Consistent marginals for a spin-½ Heisenberg strip with five sites, five squares and one pendant spin per cell

Each cell n ∈ ℤ has spins aₙ, bₙ, cₙ, dₙ and fₙ of length ½ (ħ = 1), and

H = Σₙ [aₙ·bₙ + aₙ·cₙ + aₙ·dₙ + cₙ·fₙ + cₙ·aₙ₊₁ + dₙ·fₙ + dₙ·aₙ₊₁ + fₙ·cₙ₊₁].

Bound the ground-state energy per cell, e, by requiring a cluster's density matrix to look translation invariant.

Gaps and percentages come from the printed, rounded numbers, unless stated otherwise.

On the consecutive sites c₁, d₁, f₁, a₂, b₂, c₂, d₂ (written c₁…d₂), sharing each term equally among its copies gives

K = a₂·b₂ + a₂·c₂ + a₂·d₂ + c₁·f₁ + c₁·a₂ + d₁·f₁ + d₁·a₂ + f₁·c₂,

whose translates add up to H. The sectors of K begin at −2.5 for total spin ½ (14 multiplets), −2.9573 for 3/2 (14), −1.137 for 5/2 (6) and 2 for 7/2 (1). The lowest is a root of 2λ³ + 4λ² − 6λ − 1. So e ≥ −2.9573 (bounds are verified and rounded outwards). Averaged over translations, the true state has the same reduced density matrix (marginal) on c₁d₁ and c₂d₂, and minimizing ⟨K⟩ under that condition raises the bound to −2.9364. To see what matters, each row below requires one more operator to have the same mean on all its copies in the cluster. Each was picked for its gain and simplicity, from up to 13 tried at that step.

operator | copies' means in the previous optimal density matrix | e ≥ | part of the full gain so far
cₙ·dₙ | 0.250, 0.222 | −2.9364 | 100%

The multipliers of these conditions add terms that cancel between translates. Rounded, they give the certificate

K′ = a₂·b₂ + a₂·c₂ + a₂·d₂ + c₁·f₁ + c₁·a₂ + d₁·f₁ + d₁·a₂ + f₁·c₂ + 1.1 c₁·d₁ − 1.1 c₂·d₂.

The sectors of K′ begin at −2.889 for total spin ½, −2.936904 for 3/2, −1.133 for 5/2 and 2 for 7/2. So e ≥ −2.9370. The last row's −2.9364 uses the multipliers before rounding, in a separate certificate.

On b₁…d₂, equal shares give −2.9573, and equal marginals on b₁c₁d₁ and b₂c₂d₂ give −2.9068.

operator | copies' means in the previous optimal density matrix | e ≥ | part of the full gain so far | lost if only this row is dropped (from unrounded values)
bₙ·dₙ | −0.06, 0.25 | −2.9333 | 48% | 36%
cₙ·dₙ | 0.249, 0.212 | −2.9104 | 93% | 50%
bₙ·cₙ | 0.182, 0.211 | −2.9068 | 100% | 7%

Rounded, the multipliers of these conditions give

K″ = a₂·b₂ + a₂·c₂ + a₂·d₂ + c₁·f₁ + c₁·a₂ + d₁·f₁ + d₁·a₂ + f₁·c₂ − 0.4 b₁·d₁ + 0.4 b₂·d₂ + 1.2 c₁·d₁ − 1.2 c₂·d₂ − 0.2 b₁·c₁ + 0.2 b₂·c₂.

The lowest sectors of K″ begin at −2.868 for total spin 0, −2.878 for 1 and −2.9099 for 2. So e ≥ −2.9099. The last row's −2.9068 uses the multipliers before rounding, in a separate certificate.

Matrix-product states of bond dimension χ give e ≤ −2.535 (χ = 2), −2.753 (χ = 4), −2.778 (χ = 8) and −2.780 (χ = 16 to 32). The best product state found has −2.000, so the correlation energy is about 0.780. The table's three lower bounds impose no condition, equal means for the terms of H, and equal marginals. The gap from the third to −2.780 is given relative to the correlation energy.

best cluster tried of each length | states | no condition | terms of H | marginals | gap | time
c₁…d₂ | 128 | −2.9573 | −2.9573 | −2.9364 | 20% | 0.1 s
b₁…d₂ | 256 | −2.9573 | −2.9573 | −2.9068 | 16% | 0.06 s
b₁…f₂ | 512 | −2.974 | −2.943 | −2.898 | 15% | 0.1 s
f₁…d₃ | 1024 | −2.985 | −2.927 | −2.877 | 12% | 0.3 s
c₁…c₃ | 2048 | −2.944 | −2.875 | −2.838 | 7.4% | 0.9 s
c₁…d₃ | 4096 | −2.880 | −2.847 | −2.816 | 4.6% | 5 s

Hence −2.816 ≤ e ≤ −2.780. The lower bound comes from the marginals on c₁…d₃, by a separate certificate that is not printed. On c₁…d₃, operators outside H close 46% of the gap left at −2.847.

uncertified mean (a selection) | optimum on 7 spins | on 12 | trial state
aₙ·bₙ | −0.345 | −0.388 | −0.398
aₙ·cₙ | −0.344 | −0.318 | −0.316
aₙ·dₙ | −0.357 | −0.320 | −0.307
cₙ·fₙ | −0.421 | −0.369 | −0.365
cₙ·aₙ₊₁ | −0.335 | −0.301 | −0.290
dₙ·fₙ | −0.421 | −0.437 | −0.438
dₙ·aₙ₊₁ | −0.335 | −0.328 | −0.323
fₙ·cₙ₊₁ | −0.378 | −0.354 | −0.343